Ising model on the pyrochlore lattice, with J₁, J₂, J₃′, J₄ and J₅

The infinite pyrochlore lattice has sites (0,0,0), (1,1,0), (1,0,1), (0,1,1), repeated with periods (2,2,0), (2,0,2) and (0,2,2), with metric R² = x² + y² + z². Each site has a spin σ = ±1, and H = Σ J σᵢσⱼ, counting each pair once, with couplings labelled by symmetry class.

class | R² | example | pairs per site
1 | 2 | (0,0,0) to (1,1,0) | 3
2 | 6 | (0,0,0) to (2,−1,1) | 6
3′ | 8 | (0,0,0) to (2,2,0), a site at its midpoint | 3
4 | 10 | (0,0,0) to (−3,1,0) | 6
5 | 14 | (0,0,0) to (3,2,1) | 12

Bound the ground-state energy per site, E₀, for (J₁, J₂, J₃′, J₄, J₅) = (3, −2, 1, 1, −1), (−12, −4, 3, −2, 3), (5, 3, 5, 3, 2) and (10, 2, 1, −2, −1).

With spatial averages C = ⟨σᵢσⱼ⟩, the energy per site is E = 3J₁C₁ + 6J₂C₂ + 3J₃′C₃′ + 6J₄C₄ + 12J₅C₅. An inequality that holds in every state of a small cluster can be averaged over all the cluster's symmetry images. That makes it a linear constraint on these moments in any configuration, periodic or not. Below, a, b, c, … are the values on a cluster's sites, in order, and brackets give the classes of their pairs. Each step adds a constraint that the last optimum violates, and minimizes E again. The steps were picked from a wider search, with the final certificate known.

For (3, −2, 1, 1, −1), E = 9C₁ − 12C₂ + 3C₃′ + 6C₄ − 12C₅. Term by term, E ≥ −42 at the moments (C₁, C₂, C₃′, C₄, C₅) = (−1, 1, −1, −1, 1).
On the triangle a (2,1,−1), b (3,−1,0), c (0,0,0) [ab, ac in class 2; bc in 4], ⟨(b+c−a)²⟩ = 3 − 4C₂ + 2C₄ ≥ 1, as the sum is odd, so L₁ = 1 − 2C₂ + C₄ ≥ 0. It was −2 at the last optimum; now linear programming gives E ≥ −30 at (−1, 1, −1, 1, 1).
On the straight row a (0,0,0), b (1,1,0), c (2,2,0) [ab, bc in 1; ac in 3′], (a+b+c)² ≥ 1 gives L₂ = 1 + 2C₁ + C₃′ ≥ 0. It was −2; now E ≥ −24 at (−1, 1, 1, 1, 1).
On (0,0,0), (1,1,0), (2,−1,1) [ab in 1; ac, bc in 2], (a+b−c)² ≥ 1 gives L₃ = 1 + C₁ − 2C₂ ≥ 0. It was −2, but (−1, 0, 1, −1, 1) still reaches −24.
On (3,0,−1), (0,0,0), (2,3,1) [ab in 4; ac, bc in 5], (a+b−c)² ≥ 1 gives L₄ = 1 + C₄ − 2C₅ ≥ 0. It was −2; now E ≥ −15 at (0, 1/2, −1, 0, 1/2).
On (0,0,0), (2,2,0), (3,1,2) [bc in 2; ab in 3′; ac in 5], (a+b−c)² ≥ 1 gives L₅ = 1 − C₂ + C₃′ − C₅ ≥ 0. It was −1; now E ≥ −14 at (−1/3, 1/3, −1/3, −1/3, 1/3).
The certificate is E + 14 = (1/2)L₁ + 2L₂ + 5L₃ + (11/2)L₄ + L₅, in which no term is negative. From above, a search of periodic cells suggests σ = −1 only where 2x + y ≡ 0, 3 mod 4 (8-site cell). Per cell 16 of 24, 16 of 48, 16 of 24, 32 of 48 and 32 of 96 pairs are antiparallel, which matches the optimum, so E₀ = −14.
Relative to the ordering energy (a uniformly random configuration’s energy minus this one’s), 14, the gap went 200%, 114%, 71%, 71%, 7.1%, 0, and dropping one constraint reopens it to 2.9% (L₁), 29% (L₂), 71% (L₃), 71% (L₄) or 7.1% (L₅). For general couplings the multipliers are (2J₃′ + 10J₄ + 10J₅ − J₁ − J₂)/2 on L₁, J₁ + J₂ + J₃′ + 2J₄ + 2J₅ on L₂, J₁ − 2J₂ − 2J₃′ − 4J₄ − 4J₅ on L₃, (J₁ + J₂ − 2J₃′ + 2J₄ − 10J₅)/2 on L₄ and 2J₃′ − J₁ − J₂ − 2J₄ − 2J₅ on L₅. Varying J₃′ alone, the proof holds for 1/2 ≤ J₃′ ≤ 7/2.

For (−12, −4, 3, −2, 3), E = −36C₁ − 24C₂ + 9C₃′ − 12C₄ + 36C₅. With L₁ to L₅, E ≥ −117 at (1, 1, −1, 1, −1).
On (0,0,0), (1,1,0), (3,2,1) [ab in 1; bc in 2; ac in 5], (a−b+c)² ≥ 1 gives L₆ = 1 − C₁ − C₂ + C₅ ≥ 0. It was −2; now E ≥ −69 at (1, −1, −1, 1, −1).
On (3,−1,0), (0,0,0), (0,1,1) [bc in 1; ab in 4; ac in 5], (a−b+c)² ≥ 1 gives L₇ = 1 − C₁ − C₄ + C₅ ≥ 0. It was −2; now E ≥ −45 at (1, 0, −1, 0, 0).
On the sites of L₂, (a−b+c)² ≥ 1 gives L₈ = 1 − 2C₁ + C₃′ ≥ 0. It was −2, but (0, 1/2, −1, 1/2, −1/2) still reaches −45.
On (−1,0,−1), (2,2,0), (0,1,1) [ac, bc in 2; ab in 5], (a+b−c)² ≥ 1 gives L₉ = 1 − 2C₂ + C₅ ≥ 0. It was −1/2, but (0, 0, −1, 0, −1) still reaches −45.
On (3,1,−2), (0,0,0), (2,3,1) [all pairs in class 5], (a+b+c)² ≥ 1 gives L₁₀ = 1 + 3C₅ ≥ 0. It was −2; now E ≥ −39 at (1/3, 1/3, −1/3, 1/3, −1/3).
On a (2,1,−1), b (0,0,0), c (2,2,0), d (1,0,1), e (−1,2,1) [ac, bd in 1; ab, ad, be, cd in 2; bc, de in 3′; ce in 4; ae in 5], ⟨(a−b−c+d+e)²⟩ = 5 − 4C₁ − 4C₂ + 4C₃′ − 2C₄ + 2C₅ ≥ 1, so L₁₁ = 2 − 2C₁ − 2C₂ + 2C₃′ − C₄ + C₅ ≥ 0. It was −2/3; now E ≥ −183/5 at (7/15, 1/5, −1/15, 1/5, −1/3).
On a (2,1,−1), b (0,0,0), c (2,2,0), d (−1,3,0), e (1,0,1), add these lines, whose means follow the arrows:
  −(ac + be) → −2C₁
  ae − (ab + ce) → −C₂
  bc → C₃′
  −(bd + cd) → −2C₄
  ad + de → 2C₅
Over 2⁵ states the least sum is −2, so L₁₂ = 2 − 2C₁ − C₂ + C₃′ − 2C₄ + 2C₅ ≥ 0. It was −4/15; now E ≥ −35 at (5/9, 1/9, 1/9, 1/9, −1/3).
The certificate is E + 35 = 18L₆ + 3L₈ + 2L₁₀ + 6L₁₂. Take σ = −1 only where z ≡ 0, 1, 2 mod 6 (12-site cell). Per cell 8 of 36, 32 of 72, 16 of 36, 32 of 72 and 96 of 144 pairs are antiparallel, which matches the optimum, so E₀ = −35.
Relative to the ordering energy, 35, the gap went 234%, 97%, 29%, 29%, 29%, 11%, 4.6%, 0, and dropping one constraint reopens it to 23% (L₆), 11% (L₈), 11% (L₁₀) or 4.6% (L₁₂). The simpler choice of σ = +1 everywhere has moments (1, 1, 1, 1, 1), so the certificate's nonzero term is L₁₀ = 4, and it lies 2·4 = 8 above the lower bound.

For (5, 3, 5, 3, 2), E = 15C₁ + 18C₂ + 15C₃′ + 18C₄ + 24C₅. With L₁ to L₁₂, E ≥ −59 at (0, −1, −1, −1, −1/3).
On (0,0,0), (2,2,0), (1,0,1) [ac in 1; bc in 2; ab in 3′], (a+b+c)² ≥ 1 gives L₁₃ = 1 + C₁ + C₂ + C₃′ ≥ 0. It was −1; now E ≥ −44 at (−1, −1, 1, −1, −1/3).
On (2,2,0), (1,0,1), (3,1,2) [all pairs in class 2], (a+b+c)² ≥ 1 gives L₁₄ = 1 + 3C₂ ≥ 0. It was −2; now E ≥ −42 at (−1/3, −1/3, −1/3, −1, −1/3).
On (3,−1,0), (0,0,0), (2,2,0) [bc in 3′; ab, ac in 4], (a+b+c)² ≥ 1 gives L₁₅ = 1 + C₃′ + 2C₄ ≥ 0. It was −4/3; now E ≥ −32 at (−1, −1/3, 1, −1, −1/3).
On (0,0,0), (1,1,0), (1,0,1) [all pairs in class 1], (a+b+c)² ≥ 1 gives L₁₆ = 1 + 3C₁ ≥ 0. It was −2; now E ≥ −30 at (−1/3, −1/3, −1/3, −1/3, −1/3).
On a (0,0,0), b (2,2,0), c (3,2,1), d (1,−1,2), e (3,1,2), add:
  bc + ce → 2C₁
  ad + be → 2C₂
  ab + de → 2C₃′
  ac + ae + bd + cd → 4C₅
Over 2⁵ states the least sum is −2, so L₁₇ = 1 + C₁ + C₂ + C₃′ + 2C₅ ≥ 0. It was −2/3; now E ≥ −26 at (−1/3, −1/3, 1/3, −2/3, −1/3).
On a (0,−1,−1), b (3,0,−1), c (3,−1,0), d (0,0,0), e (2,2,0), f (0,1,1), g (1,−1,2), add:
  ad + bc + df → 3C₁
  be + dg + ef + fg → 4C₂
  af + cg + de → 3C₃′
  ab + ac + ag + bd + cd + ce → 6C₄
  ae + bf + bg + cf + eg → 5C₅
Over 2⁷ states the least sum is −3, so L₁₈ = 3 + 3C₁ + 4C₂ + 3C₃′ + 6C₄ + 5C₅ ≥ 0. It was −4; now E ≥ −15 at (−1/3, −1/3, −1/3, 1/18, 0).
The certificate is E + 15 = (3/2)L₁₃ + (9/2)L₁₇ + 3L₁₈. Take σ = −1 only at (0,0,0), (1,1,0), (−2,2,0), (−1,3,0), (1,0,1), (0,1,1), (3,2,1), (2,3,1), (0,−2,2), (−2,0,2), (3,1,2), (1,3,2), (0,−1,3), (−1,0,3), (2,1,3), (1,2,3), with periods (4,4,0), (4,0,4), (0,4,4) (32-site cell). Per cell 48 of 96, 96 of 192, 96 of 96, 96 of 192 and 192 of 384 pairs are antiparallel, and the moments are (0, 0, −1, 0, 0), so E₀ = −15.
Relative to the ordering energy, 15, the gap went 293%, 193%, 180%, 113%, 100%, 73%, 0, and dropping one constraint reopens it to 3.3% (L₁₃), 20% (L₁₇) or 73% (L₁₈). The simpler choice of σ = −1 only at (0,0,0), (3,3,0), (0,4,0), (1,5,0), (1,0,1), (0,1,1), (2,3,1), (1,4,1), with periods (2,0,2), (2,4,−2), (−2,4,2) (16-site cell) has moments (1/6, −1/6, −2/3, 1/6, −1/6), so the certificate's nonzero terms are L₁₃ = 1/3 and L₁₈ = 1, and it lies (3/2)·(1/3) + 3·1 = 7/2 above the lower bound.

For (10, 2, 1, −2, −1), E = 30C₁ + 12C₂ + 3C₃′ − 12C₄ − 12C₅. With L₁ to L₁₈, E ≥ −39 at (−1/3, −1/3, −1/3, 1, 1).
On (0,0,0), (−3,1,0), (0,1,1) [ac in 1; ab, bc in 4], (a−b+c)² ≥ 1 gives L₁₉ = 1 + C₁ − 2C₄ ≥ 0. It was −4/3; now E ≥ −27 at (−1/3, −1/3, −1/3, 1/3, 2/3).
On a (2,1,−1), b (1,2,−1), c (0,0,0), d (1,1,0), e (2,2,0), f (1,0,1), g (0,1,1) [ab, ad, ae, bd, be, cd, cf, cg, de, df, dg, fg in 1; ac, af, bc, bg, ef, eg in 2; ag, bf, ce in 3′], ⟨(a+b+c+d+e+f+g)²⟩ = 7 + 24C₁ + 12C₂ + 6C₃′ ≥ 1, so L₂₀ = 1 + 4C₁ + 2C₂ + C₃′ ≥ 0. It was −4/3; now E ≥ −23 at (−1/3, −1/3, 1, 1/3, 2/3).
On a (0,0,0), b (−3,1,0), c (−3,0,1), d (0,1,1), e (0,2,2), add:
  ad + bc + de → 3C₁
  ae → C₃′
  −(ab + ac + bd + cd) → −4C₄
  −(be + ce) → −2C₅
Over 2⁵ states the least sum is −2, so L₂₁ = 2 + 3C₁ + C₃′ − 4C₄ − 2C₅ ≥ 0. It was −2/3; now E ≥ −103/5 at (−1/3, −1/3, 1, 1/5, 3/5).
On a (0,0,0), b (1,1,0), c (1,0,1), d (0,1,1), e (3,2,1), f (2,3,1), g (3,1,2), k (1,3,2), l (2,1,3), m (1,2,3) [ab, ac, ad, bc, bd, cd, ef, eg, fk, gl, km, lm in 1; be, bf, cg, cl, dk, dm, ek, el, fg, fm, gm, kl in 2; bg, bk, ce, cm, df, dl, em, fl, gk in a further class 3, with R² = 8; bl, bm, cf, ck, de, dg in 4; ae, af, ag, ak, al, am in 5], ⟨(2e+2f+2g+2k+2l+2m−2a−b−c−d)²⟩ = 31 + 66C₁ + 24C₂ − 24C₄ − 48C₅ ≥ 1, so L₂₂ = 5 + 11C₁ + 4C₂ − 4C₄ − 8C₅ ≥ 0. It was −28/5; now E ≥ −93/7 at (−1/7, −1/3, 5/21, 3/7, 1/21).
On a (3,0,−1), b (1,2,−1), c (3,−1,0), d (0,0,0), e (2,2,0), f (2,−1,1), g (0,1,1), add:
  ac + be + cf + dg → 4C₁
  af + bd + bg + eg − (ae + df) → 2C₂
  de − (ab + fg) → −C₃′
  −(ad + cd + ce + ef) → −4C₄
  −(ag + bc + bf + cg) → −4C₅
Over 2⁷ states the least sum is −3, so L₂₃ = 3 + 4C₁ + 2C₂ − C₃′ − 4C₄ − 4C₅ ≥ 0. It was −8/21; now E ≥ −13 at (−1/3, 0, 1/3, 1/3, 0).
The certificate is E + 13 = (3/2)L₁₉ + (13/4)L₂₀ + (1/2)L₂₁ + L₂₂ + (3/4)L₂₃. Take σ = −1 only at (0,0,0), (1,5,0), (1,0,1), (3,2,1), (2,3,1), (0,5,1), (0,2,2), (1,3,2), with periods (2,0,2), (2,4,−2), (−2,4,2) (16-site cell). Per cell 32 of 48, 48 of 96, 16 of 48, 32 of 96 and 96 of 192 pairs are antiparallel, which matches the optimum, so E₀ = −13.
Relative to the ordering energy, 13, the gap went 200%, 108%, 77%, 58%, 2.2%, 0, and dropping one constraint reopens it to 23% (L₂₀), 5.1% (L₂₁), 7.7% (L₂₂) or 2.2% (L₂₃). Dropping just L₁₉ costs nothing. For general couplings the multipliers are (6J₁ − 15J₂ − 9J₃′ + 18J₅)/2 on L₁₉, (15J₂ + 5J₃′ + 6J₅ − 2J₁ − 2J₄)/4 on L₂₀, (3J₂ + 5J₃′ − 2J₁ − 2J₄ − 6J₅)/2 on L₂₁, J₁ − 3J₂ − J₃′ + J₄ on L₂₂ and (21J₂ + 3J₃′ − 6J₁ − 6J₄ − 6J₅)/4 on L₂₃. Varying J₃′ alone, the proof holds for 4/5 ≤ J₃′ ≤ 4/3.

The searches whose results were kept took 0.6 s, with candidate clusters and inequalities already listed.